A few dressed operators in place of all of T1 and T2: 5 electrons in 6 orbitals of TiH₂⁺

TiH₂⁺, linear at the metal. It lies along z. Bond lengths in Å: Ti–H2, Ti–H3 1.73. We keep 5 electrons in 6 delocalized ROHF/def2-SVP orbitals of the doublet, named by their main parts, and freeze the other 18. Filled in the mean field: 1 = σ(Ti–H2) + σ(Ti–H3), 2 = σ(Ti–H2) − σ(Ti–H3). Half filled: 3 = dδ(Ti). Empty: 4 = sd(Ti), 5 = dxz(Ti), 6 = σ*(H2–Ti–H3).

H = Σ h_pq E_pq + ½ Σ (pq|rs)(E_pq E_rs − δ_qr E_ps), where E_pq = a_p†a_q + b_p†b_q, and a and b annihilate up and down electrons. Our bounds are for this finite model, defined by these rounded integrals, with h_pq = h_qp, (pq|rs) = (qp|rs) = (rs|pq) and all others zero. All energies are in millihartree.
h11 = −2072, h22 = −1825, h33 = −2194, h44 = −1816, h55 = −2191, h66 = −1567, h14 = 194, h16 = 109, h46 = −283
(11|11) = 394, (11|22) = 363, (11|33) = 387, (11|44) = 316, (11|55) = 399, (11|66) = 374, (22|22) = 361, (22|33) = 294, (22|44) = 261, (22|55) = 310, (22|66) = 342, (33|33) = 726, (33|44) = 453, (33|55) = 625, (33|66) = 410, (44|44) = 361, (44|55) = 438, (44|66) = 324, (55|55) = 635, (55|66) = 407, (66|66) = 381
(12|12) = 167, (13|13) = 7, (14|14) = 30, (15|15) = 12, (16|16) = 82, (23|23) = 1, (24|24) = 7, (25|25) = 8, (26|26) = 78, (34|34) = 20, (35|35) = 26, (36|36) = 12, (45|45) = 10, (46|46) = 51, (56|56) = 9
(11|14) = −43, (11|16) = 5, (11|46) = 66, (22|14) = −16, (22|16) = 48, (22|46) = 36, (33|14) = −99, (33|16) = −116, (33|46) = 127, (44|14) = −58, (44|16) = −68, (44|46) = 73, (55|13) = −3, (55|14) = −95, (55|16) = −105, (55|34) = 8, (55|36) = 4, (55|46) = 124, (66|14) = −49, (66|16) = 1, (66|46) = 74
(12|24) = 23, (12|26) = 98, (13|34) = −7, (13|36) = −9, (14|16) = 33, (14|46) = −37, (15|35) = 5, (15|45) = −2, (15|56) = −9, (16|46) = −32, (24|26) = 12, (34|36) = 9, (35|45) = −1, (35|56) = −4, (45|56) = 4

Can we bound the energy E of the lowest doublet to within 3 with a few well-chosen sums of cubic operators? The variational 2-RDM (two-electron reduced density matrix) lower bound, or bootstrap, is a semidefinite program. Its unknowns are the one- and two-body moments (expectation values), and it minimizes ⟨H⟩ under conditions that the true state meets. The moments that it finds, the minimizer, need not be those of any state. They can be taken real, and averaged over spin rotations and the changes of orbitals' signs that leave H unchanged. For an open shell, averaging over rotations makes the program smaller but the bound weaker. We start with the sum rules ⟨N⟩ = 5, ⟨E_pq N⟩ = 5⟨E_pq⟩ and ⟨S²⟩ = ¾, and with ⟨O†O⟩ ≥ 0 for every O that removes two electrons (the P condition), adds two (Q) or moves one (G). The three-index conditions T1 and T2 are large, so we impose them only on a few chosen operators, such as eigenvectors of their matrices at the current minimizer. Each can give a separate inequality, or a row of a small matrix, which covers their combinations too. At each step we try further conditions, shortlist them by their results, and from that list keep the cheapest that meets the target, or else the cheapest that gains at least half as much as the best.

For orbital 1, say, α1 = a1†a1, β1 = b1†b1, α1′ = 1 − α1, n1 = E11, m1 = 2 − n1, q1 = n1 − 1, S1 is its spin, and z1 projects on zero occupation. A configuration lists the number of electrons in each orbital. The upper bound comes from a truncated configuration-interaction (CI) trial state, here CI in the configurations 221000, 121100, 201002, 021200, 021101 and 021002, at −6776.95. Its main configurations, with their weights rounded down, are 221000 97.8%, 121100 0.53%, 021101 0.46%, 201002 0.45%, 021002 0.39%, 021200 0.33%. We build several such states with the help of full CI, which is affordable here, and pick one with a small error. Full CI also guides the search, by showing how much is left to gain. Numbers are computed in floating point unless they are called proved. Proved bounds are rounded outwards. Unproved energies and gains can be off by 1 in their last digit, as we round them so that they add up. Working uses the printed numbers, an expectation value given without working uses the unrounded moments, and a 0 may be a small number rounded.

Step 1. P, Q and G give −6785.80, which leaves a gap of 8.85. We show a few of the moments, rounded, in units of 10⁻⁴. We mostly pick ones that differ a lot from the trial state's, or that a test below depends on.
moment | meaning | trial state | minimizer
m2 | holes in orbital 2 | 91 | 825
n4 | electrons in sd(Ti) | 167 | 652
m1n6 | holes in orbital 1 times electrons in σ*(H2–Ti–H3) | 249 | 818
m2n6 | holes in orbital 2 times electrons in σ*(H2–Ti–H3) | 183 | 698
S2·S3 | spin correlation of orbital 2 and dδ(Ti) | 0 | −403
E61 | an electron from orbital 1 to σ*(H2–Ti–H3) | 38 | −410
E62² | a pair from orbital 2 to σ*(H2–Ti–H3) | −1337 | −2348
Against the trial state, the minimizer changes the terms of H that move no electrons by +19.2. Among the others, it saves most on moving an electron from orbital 1 to σ*(H2–Ti–H3) (−10.7), then a pair from orbital 2 to σ*(H2–Ti–H3) (−7.9).

Erdahl's T1 condition is ⟨O†O + OO†⟩ ≥ 0 for any sum O of products of three annihilators. The three-body terms cancel. T2 is like T1, but for products of a creator followed by two annihilators.
We count one eigenvector for each spin multiplet, and mark the quartets with a star. T1's lowest eigenvalues are −187, −144, −140, −126, −109, −85, −74. T2's lowest eigenvalues are −297, −251, −236, −230, −216, −177, −166. The lowest eigenvector of T2 begins 0.41 a6†b6a6 − 0.35 a2†b6a2 − 0.34 b2†b6b2 + 0.33 a1†b6a1 + 0.31 b1†b6b1. These terms carry 61% of its weight, and on their own give ⟨O†O + OO†⟩ = 120, so the small terms are what makes it negative.

To find the numbered tests, we scan thousands of simple three-index inequalities at the minimizer, and pick a few that it breaks, favouring short ones with a large estimated gain.

(1) This tests the amplitude for moving an electron from orbital 1 to σ*(H2–Ti–H3) with the T1 operators u = a1b2a6, v = b1a2a6 and w = a2a6b6, writing (u,v) for ⟨u†v + vu†⟩.
(u,u) = ⟨α1β2α6 + α1′β2′α6′⟩ = ⟨α6 + α1′β2′ − α1′α6 − β2′α6⟩ = 211 + 149 − 208 − 174 = −22, which is already impossible
(v,v) = ⟨β1α2α6 + β1′α2′α6′⟩ = ⟨α6 + β1′α2′ − β1′α6 − α2′α6⟩ = 211 + 149 − 201 − 176 = −17, which is already impossible
(w,w) = ⟨α2α6β6 + α2′α6′β6′⟩ = ⟨α2′ − α2′α6 − α2′β6 + α6β6⟩ = 412 − 176 − 174 + 196 = 258
(u,v) = ⟨−a1†b2†b1a2⟩ = 55
(u,w) = ⟨−a2†b6†b2a1⟩ = 71
(v,w) = ⟨−b6†b1α2′ + b6†b1α6⟩ = −77 + 19 = −58
For O = 2u − 2v − w, (O,O) = 4(−22) + 4(−17) + 258 − 8(55) − 4(71) + 4(−58) = −854, which is impossible. The trial state gives 39.

T2′ extends T2 by letting each of its two squares add its own single annihilators, on any of the same orbitals, to O. Three sets in braces give the orbitals for each of O's three factors. Eigenvectors halfway to the trial state are taken at the mean of its moments and the minimizer's.
A condition's cost is its number of Lagrange multipliers: one for an equation or inequality, and r(r + 1)/2 for each spin block with r rows, which makes 2034 for P, Q and G. Its gain is the rise in the bound when we add it and solve again.
To search for good orbitals for a type of condition, we estimate the gains of many choices, solve with up to three of the most promising, and list the best. Other candidates may just take the orbitals of a numbered test. In all we solve with 12 conditions, and list 11.
condition | cost | gain
lowest T1 eigenvector | 1 | 0.80
(1) alone | 1 | 1.41
5 lowest T1 eigenvectors as separate inequalities | 5 | 2.32
5 lowest T2 eigenvectors as separate inequalities | 5 | 1.73
5 lowest T1 eigenvectors as one matrix | 15 | 2.36
5 lowest T1 eigenvectors halfway to the trial state as one matrix | 15 | 2.52
5 lowest T2 eigenvectors as one matrix | 15 | 2.01
5 lowest T2 eigenvectors halfway to the trial state as one matrix | 15 | 2.23
10 lowest T2 eigenvectors as one matrix | 46 | 2.56
T2 on {1,4}†{2}{1,6} | 46 | 0.87
T2′ on the commutators [H, a_p] | 171 | 1.25
We keep (1) alone, and the gap falls to 7.44.

Step 2.
moment | meaning | trial state | minimizer
m2 | holes in orbital 2 | 91 | 1042
z1 | orbital 1 empty | 119 | 240
S1·S3 | spin correlation of orbital 1 and dδ(Ti) | −35 | −171
S2·S3 | spin correlation of orbital 2 and dδ(Ti) | 0 | −546
E61 | an electron from orbital 1 to σ*(H2–Ti–H3) | 38 | −441

T1's lowest eigenvalues are −151, −135, −133, −111, −91, −85, −85. T2's lowest eigenvalues are −225, −221, −168, −165, −163, −160, −131.

(2) This tests a diagonal element of T2 on orbital 1 and dδ(Ti), with u = b1†a1a3.
(u,u) = ⟨α1β1′α3 + α1′β1α3′⟩ = ⟨α1′ − α1′β1′ − α1′α3 + β1′α3⟩ = 263 − 240 − 126 + 12 = −91, which is impossible. The trial state gives 3.

We solve with 11 conditions, and list 10.
condition | cost | gain
lowest T1 eigenvector | 1 | 0.49
lowest T2 eigenvector | 1 | 0.76
T2 on {1}†{1}{3} | 4 | 0.35
5 lowest T1 eigenvectors as separate inequalities | 5 | 0.86
5 lowest T2 eigenvectors as separate inequalities | 5 | 1.11
T2 on {1}†{3}{1,3} | 7 | 0.43
10 lowest T2 eigenvectors as separate inequalities | 10 | 1.38
5 lowest T1 eigenvectors as one matrix | 15 | 1.15
5 lowest T1 eigenvectors halfway to the trial state as one matrix | 15 | 1.63
5 lowest T2 eigenvectors as one matrix | 15 | 1.25
We keep the 5 lowest T2 eigenvectors as separate inequalities, and the gap falls to 6.33.

Step 3.
moment | meaning | trial state | minimizer
m2 | holes in orbital 2 | 91 | 857
q3 | excess electrons in dδ(Ti) | 0 | −19
q3n4 | excess electrons in dδ(Ti) times electrons in sd(Ti) | 0 | −275
S2·S3 | spin correlation of orbital 2 and dδ(Ti) | 0 | −427
E61 | an electron from orbital 1 to σ*(H2–Ti–H3) | 38 | −382

T1's lowest eigenvalues are −109, −87, −84, −83, −63, −63, −57. T2's lowest eigenvalues are −137, −125, −122, −110, −107, −105, −104*. The lowest eigenvector of T2 begins 0.67 a1†b3a3 + 0.26 a1†b1a1 − 0.25 a4†b4a3 + 0.24 b3†b3b1 + 0.23 a3†a3b1. These terms carry 69% of its weight, and on their own give ⟨O†O + OO†⟩ = −48.

(3) This tests a diagonal element of T1 on dδ(Ti) and sd(Ti), with u = a3b3a4.
(u,u) = ⟨α3β3α4 + α3′β3′α4′⟩ = ⟨1 − α3 − β3 − α4 + α3β3 + α3α4 + β3α4⟩ = 10000 − 4991 − 4991 − 330 + 39 + 110 + 83 = −80, which is impossible. The trial state gives 0.

condition | cost | gain
lowest T1 eigenvector | 1 | 0.10
lowest T2 eigenvector | 1 | 0.05
(3) alone | 1 | 0.08
5 lowest T1 eigenvectors as separate inequalities | 5 | 0.58
5 lowest T2 eigenvectors as separate inequalities | 5 | 0.45
T2 on {1}†{3}{1,3} | 7 | 0.28
5 lowest T1 eigenvectors as one matrix | 15 | 0.73
5 lowest T1 eigenvectors halfway to the trial state as one matrix | 15 | 0.49
5 lowest T2 eigenvectors as one matrix | 15 | 0.55
5 lowest T2 eigenvectors in one matrix with those kept | 55 | 0.67
We keep the 5 lowest T1 eigenvectors as separate inequalities, and the gap falls to 5.75.

Step 4.
moment | meaning | trial state | minimizer
m2 | holes in orbital 2 | 91 | 709
z1 | orbital 1 empty | 119 | 231
S1·S3 | spin correlation of orbital 1 and dδ(Ti) | −35 | −159
S2·S3 | spin correlation of orbital 2 and dδ(Ti) | 0 | −270
E61 | an electron from orbital 1 to σ*(H2–Ti–H3) | 38 | −415
Against the trial state, the minimizer changes the terms of H that move no electrons by +18.3. Among the others, it saves most on moving an electron from orbital 1 to σ*(H2–Ti–H3) (−8.7).

T1's lowest eigenvalues are −116, −76, −58, −55, −46, −42, −39*. T2's lowest eigenvalues are −172, −117, −98*, −83, −80, −76*, −76. The lowest eigenvector of T2 begins 0.65 a1†b3a3 − 0.38 a1†b1a1 − 0.37 b3†b3b1 − 0.36 a3†a3b1 − 0.21 a4†b4a3. These terms carry 88% of its weight, and on their own give ⟨O†O + OO†⟩ = −95.

(4) This tests the amplitude for moving an electron from orbital 1 to dδ(Ti) with the T2 operators u = b1†a1a3 and v = b4†a1a4.
(u,u) = ⟨α1β1′α3 + α1′β1α3′⟩ = ⟨α1′ − α1′β1′ − α1′α3 + β1′α3⟩ = 257 − 231 − 121 + 15 = −80, which is already impossible
(v,v) = ⟨α1α4β4′ + α1′α4′β4⟩ = ⟨α4 − α1′α4 + α1′β4 − α4β4⟩ = 367 − 202 + 185 − 156 = 194
(u,v) = ⟨−a3†b4†b1a4⟩ = 41
For O = 4u − v, (O,O) = 16(−80) + 194 − 8(41) = −1414, which is impossible. The trial state gives 87.

We solve with 11 conditions, and list 10.
condition | cost | gain
(4) alone | 1 | 0.26
5 lowest T1 eigenvectors as separate inequalities | 5 | 0.35
5 lowest T2 eigenvectors as separate inequalities | 5 | 0.62
5 lowest T2 eigenvectors as one matrix | 11 | 0.64
5 lowest T2 eigenvectors halfway to the trial state as one matrix | 11 | 0.63
T1 on {2}{1,6}{1,6} | 11 | 0.41
5 lowest T1 eigenvectors as one matrix | 15 | 0.36
10 lowest T1 eigenvectors as one matrix | 46 | 0.90
5 lowest T2 eigenvectors in one matrix with those kept | 46 | 0.71
5 lowest T1 eigenvectors in one matrix with those kept | 55 | 0.41
We keep the 5 lowest T2 eigenvectors as separate inequalities, and the gap falls to 5.13.

Step 5.
moment | meaning | trial state | minimizer
m2 | holes in orbital 2 | 91 | 587
m1n6 | holes in orbital 1 times electrons in σ*(H2–Ti–H3) | 249 | 467
m2n6 | holes in orbital 2 times electrons in σ*(H2–Ti–H3) | 183 | 379
S2·S3 | spin correlation of orbital 2 and dδ(Ti) | 0 | −316
E61 | an electron from orbital 1 to σ*(H2–Ti–H3) | 38 | −418

T1's lowest eigenvalues are −78, −56, −45, −42, −38, −37*, −36. T2's lowest eigenvalues are −107, −98, −81, −76, −70, −59*, −59. The lowest eigenvector of T2 begins 0.44 a1†a3b1 + 0.26 b3†b4b1 + 0.24 b3†b6b1 − 0.22 a1†b3a1 + 0.22 b1†b3b1 + 0.22 a1†a6b1. These terms carry 46% of its weight, and on their own give ⟨O†O + OO†⟩ = 42.

(5) This tests the amplitude for moving an electron from orbital 1 to σ*(H2–Ti–H3) with the T1 operators u = a1b2a6 and v = a2a6b6.
(u,u) = ⟨α1β2α6 + α1′β2′α6′⟩ = ⟨α6 + α1′β2′ − α1′α6 − β2′α6⟩ = 153 + 60 − 119 − 96 = −2, which is already impossible
(v,v) = ⟨α2α6β6 + α2′α6′β6′⟩ = ⟨α2′ − α2′α6 − α2′β6 + α6β6⟩ = 294 − 94 − 96 + 121 = 225
(u,v) = ⟨−a2†b6†b2a1⟩ = 57
For O = 4u − v, (O,O) = 16(−2) + 225 − 8(57) = −263, which is impossible. The trial state gives 39.

We solve with 12 conditions, and list 10.
condition | cost | gain
lowest T1 eigenvector | 1 | 0.06
(5) with any coefficients | 3 | 0.06
5 lowest T1 eigenvectors as separate inequalities | 5 | 0.23
5 lowest T2 eigenvectors as separate inequalities | 5 | 0.26
5 lowest T1 eigenvectors as one matrix | 15 | 0.28
5 lowest T2 eigenvectors as one matrix | 15 | 0.31
10 lowest T2 eigenvectors as one matrix | 46 | 0.48
5 lowest T1 eigenvectors in one matrix with those kept | 55 | 0.42
T2 on {1,3}†{1}{1,4,6} | 65 | 0.04
5 lowest T2 eigenvectors in one matrix with those kept | 106 | 0.54
We keep the 5 lowest T2 eigenvectors as one matrix, and the gap falls to 4.82.

Step 6.
moment | meaning | trial state | minimizer
m2 | holes in orbital 2 | 91 | 560
m1n6 | holes in orbital 1 times electrons in σ*(H2–Ti–H3) | 249 | 418
m2n6 | holes in orbital 2 times electrons in σ*(H2–Ti–H3) | 183 | 358
S2·S3 | spin correlation of orbital 2 and dδ(Ti) | 0 | −255
E61 | an electron from orbital 1 to σ*(H2–Ti–H3) | 38 | −399

T1's lowest eigenvalues are −68, −52, −49, −48, −36, −36, −28*. T2's lowest eigenvalues are −80, −63, −57, −54, −52*, −51, −46*. The lowest eigenvector of T2 begins 0.41 a6†b6a3 − 0.32 a1†a3b1 + 0.27 a6†b4a3 − 0.21 a6†a6b3 − 0.21 a6†a4b3. These terms carry 43% of its weight, and on their own give ⟨O†O + OO†⟩ = 28.

(6) This tests the amplitude for moving an electron from sd(Ti) to σ*(H2–Ti–H3) with the T1 operators u = a1a2b6, v = a1a2b4 and w = a2a4b4.
(u,u) = ⟨α1α2β6 + α1′α2′β6′⟩ = ⟨β6 + α1′α2′ − α1′β6 − α2′β6⟩ = 148 + 28 − 103 − 89 = −16, which is already impossible
(v,v) = ⟨α1α2β4 + α1′α2′β4′⟩ = ⟨β4 + α1′α2′ − α1′β4 − α2′β4⟩ = 332 + 28 − 132 − 104 = 124
(w,w) = ⟨α2α4β4 + α2′α4′β4′⟩ = ⟨α2′ − α2′α4 − α2′β4 + α4β4⟩ = 280 − 111 − 104 + 101 = 166
(u,v) = ⟨b6†b4 − b6†b4α1′ − b6†b4α2′⟩ = 104 − 79 − (−11) = 36
(u,w) = ⟨−a4†b4†b6a1⟩ = −35
(v,w) = ⟨a4†a1α2′ − a4†a1β4⟩ = −5 − 2 = −7
For O = 4u − v + w, (O,O) = 16(−16) + 124 + 166 − 8(36) + 8(−35) − 2(−7) = −520, which is impossible. The trial state gives 142.

condition | cost | gain
lowest T1 eigenvector | 1 | 0.06
5 lowest T1 eigenvectors as separate inequalities | 5 | 0.16
5 lowest T2 eigenvectors as separate inequalities | 5 | 0.25
(6) with any coefficients | 6 | 0.05
5 lowest T2 eigenvectors as one matrix | 11 | 0.25
5 lowest T2 eigenvectors halfway to the trial state as one matrix | 11 | 0.41
5 lowest T1 eigenvectors as one matrix | 15 | 0.18
5 lowest T1 eigenvectors in one matrix with those kept | 55 | 0.27
T1 on {1}{2,3}{1,4,6} | 65 | 0.05
5 lowest T2 eigenvectors in one matrix with those kept | 174 | 0.65
We keep the 5 lowest T2 eigenvectors halfway to the trial state as one matrix, and the gap falls to 4.41.

We stop here, at our limit of six steps.

These six additions cost 42, and fall short of the target. Leaving out each addition in turn would lose 0.70, 0.01, 0.38, 0.68, 0.39 and 0.41. For comparison, P, Q and G would leave 3.58 with all of T1 at a cost of 2695, or 1.87 with all of T2′ at a cost of 30201.

For the member of the multiplet with Sz = S, which S₊ annihilates, instead of the average over rotations, P, Q and G alone would cost 5772 and leave an energy gap of 6.54.

For the conditions that we kept, the Lagrange multipliers write H as a constant plus terms with nonnegative expectation values (a sum-of-squares certificate, too long to print). Rounding them and the trial state, checking in exact arithmetic and rounding the result outwards proves −6781.36 ≤ E ≤ −6776.95.
Evaluating the certificate in the trial state shows where the remaining gap is, rounded so as to add up: 0.62 in P, 0.50 in Q, 1.71 in G, 0.09 in (1), 0.08 in step 2's addition, 0.38 in step 3's addition, 0.56 in step 4's addition, 0.32 in step 5's addition and 0.15 in step 6's addition. Full CI gives −6778.75, so 1.80 of the gap is the trial state's own error.